Bosons at fillings 2/3, 3/2 and 30 of the lowest Landau level, with V₀ = 1, V₂ = 2 and V₄ = 0.1

Spinless bosons on the infinite plane are confined to the lowest Landau level, with ν particles per flux quantum. A pair with relative angular momentum m costs Vₘ, with V₀ = 1, V₂ = 2 and V₄ = 0.1, and all others zero. We bound e, the least energy per particle, in this projected model.

Bounds are rounded outwards: lower ones down, and upper ones (the trial states' energies) up. Gaps and percentages come from the printed numbers.

The guiding centres Rⱼ have a structure factor s = ⟨|Σⱼ exp(ik·Rⱼ)|²⟩/N ≥ 0, averaged over angles and without the mean density's peak. Write x = k² and [f] = ∫s f exp(−x/2) dx. A particle has on average aₘ = 2ν − 2(−1)ᵐ + [Lₘ] ≥ 0 partners of relative angular momentum m, with Laguerre's Lₘ(x). The statistics make aₘ = 0 for odd m. With U = L₀ + 2L₂ + 0.1L₄ = 31/10 − (22/5)x + (13/10)x² − (1/15)x³ + (1/240)x⁴, e = ½ΣVₘaₘ = 3.1ν − 3.1 + [U]/2. Since s ≥ 0, any W ≤ U has [W] ≤ [U]. A certificate is a W whose moment the constraints bound from below. Interval arithmetic proves each inequality for all x > 0.

ν = 2/3.
W = −0.53L₁ + 1.6L₂ − 0.21L₃ = 0.86 − 2.04x + 0.97x²/2 + 0.21x³/6 ≤ U

x | 0.5 | 1 | 2.4 | 4 | 7 | 9.8 | 15
U | 1.217 | −0.063 | −0.755 | 3.100 | 23.14 | 60.52 | 216
W | −0.034 | −0.660 | −0.759 | 2.700 | 22.35 | 60.39 | 198

So [W] = 4.68 − 1.72ν + 1.6a₂, and e ≥ −31/30 + 53/30 = 11/15.

ν = 3/2.
W = −0.5L₁ + 1.56L₂ − 0.24L₃ = 0.82 − 1.9x + 0.84x²/2 + 0.24x³/6 ≤ U

x | 0.5 | 1 | 2.2 | 4 | 7 | 10.8 | 15
U | 1.217 | −0.063 | −0.900 | 3.100 | 23.14 | 79.92 | 216
W | −0.020 | −0.620 | −0.901 | 2.500 | 21.82 | 79.68 | 202

So [W] = 4.6 − 1.64ν + 1.56a₂, and e ≥ 1.55 + 1.07 = 2.62.

ν = 30.
W = −0.3L₁ + 1.4L₂ − 0.3L₃ = 0.8 − 1.6x + 0.5x²/2 + 0.3x³/6 ≤ U

x | 0.5 | 1 | 1.8 | 4 | 7 | 13
U | 1.217 | −0.063 | −0.953 | 3.100 | 23.14 | 138
W | 0.069 | −0.500 | −0.978 | 1.600 | 19.00 | 132

So [W] = 4 − 1.6ν + 1.4a₂, and e ≥ 89.9 − 22 = 67.9.

From above, a condensate with one vortex in each cell of area 2π has e = νΣU(G²) exp(−G²/2), over all reciprocal vectors. The triangular lattice's first shells, of six each, have G² = 4π/√3 times 1, 3 and 4, where U = 25.69, 770.9 and 2296. The table sums all shells, unrounded, and its rectangular lattice is the best of 93 shapes tried. Laughlin's 1/p state has aₘ = 0 for m < p, so its energy is at most the largest that the constraints then allow.

State | ν = 2/3 | ν = 3/2 | ν = 30
triangular vortex lattice | 4.87 | 10.94 | 219
square vortex lattice | 4.64 | 10.42 | 209
rectangular vortex lattice, sides 1 : √9 | 2.57 | 5.78 | 116
domains of Laughlin's 1/2 and a vortex lattice | 3.53 (lattice at ν = 3/4) | 6.65 (lattice at ν = 7/4) | –

Optimized lower bounds follow, first from the pair constraints up to a given m, and last with one group of them left out.

Constraints | ν = 2/3 | ν = 3/2 | ν = 30 | Time
m ≤ 4 | 0.74 | 2.63 | 69 | 0.02 s
m ≤ 5 | 0.74 | 2.63 | 69 | 0.02 s
m ≤ 7 | 0.84 | 2.75 | 70 | 0.03 s
m ≤ 11 | 0.86 | 2.76 | 70 | 0.04 s
m ≤ 15 | 0.86 | 2.76 | 70 | 0.06 s
m ≤ 19 | 0.86 | 2.76 | 70 | 0.08 s
m ≤ 19 without the statistics' zeros | 0 | 1.06 | 61 | –
m ≤ 19 without aₘ ≥ 0 | −2.93 | −1.29 | 54 | –

With gaps relative to the best trial energy:
At ν = 2/3, 0.86 ≤ e ≤ 2.57 (67%).
At ν = 3/2, 2.76 ≤ e ≤ 5.78 (52%).
At ν = 30, 70 ≤ e ≤ 116 (40%).

The first amplitudes at the relaxations' optima are uncertified, and 0 means under 0.0005.

m | 0 | 2 | 4 | 6
ν = 2/3: aₘ with pair constraints | 1.30 | 0 | 4.23 | 7.85
in the best trial state | 2.31 | 1.27 | 2.73 | 5.74
ν = 3/2: aₘ with pair constraints | 4.50 | 0 | 10.27 | 13.47
in the best trial state | 5.20 | 2.87 | 6.15 | 12.91
ν = 30: aₘ with pair constraints | 125.57 | 0 | 144.58 | 216.58
in the best trial state | 103.96 | 57.31 | 123.02 | 258.17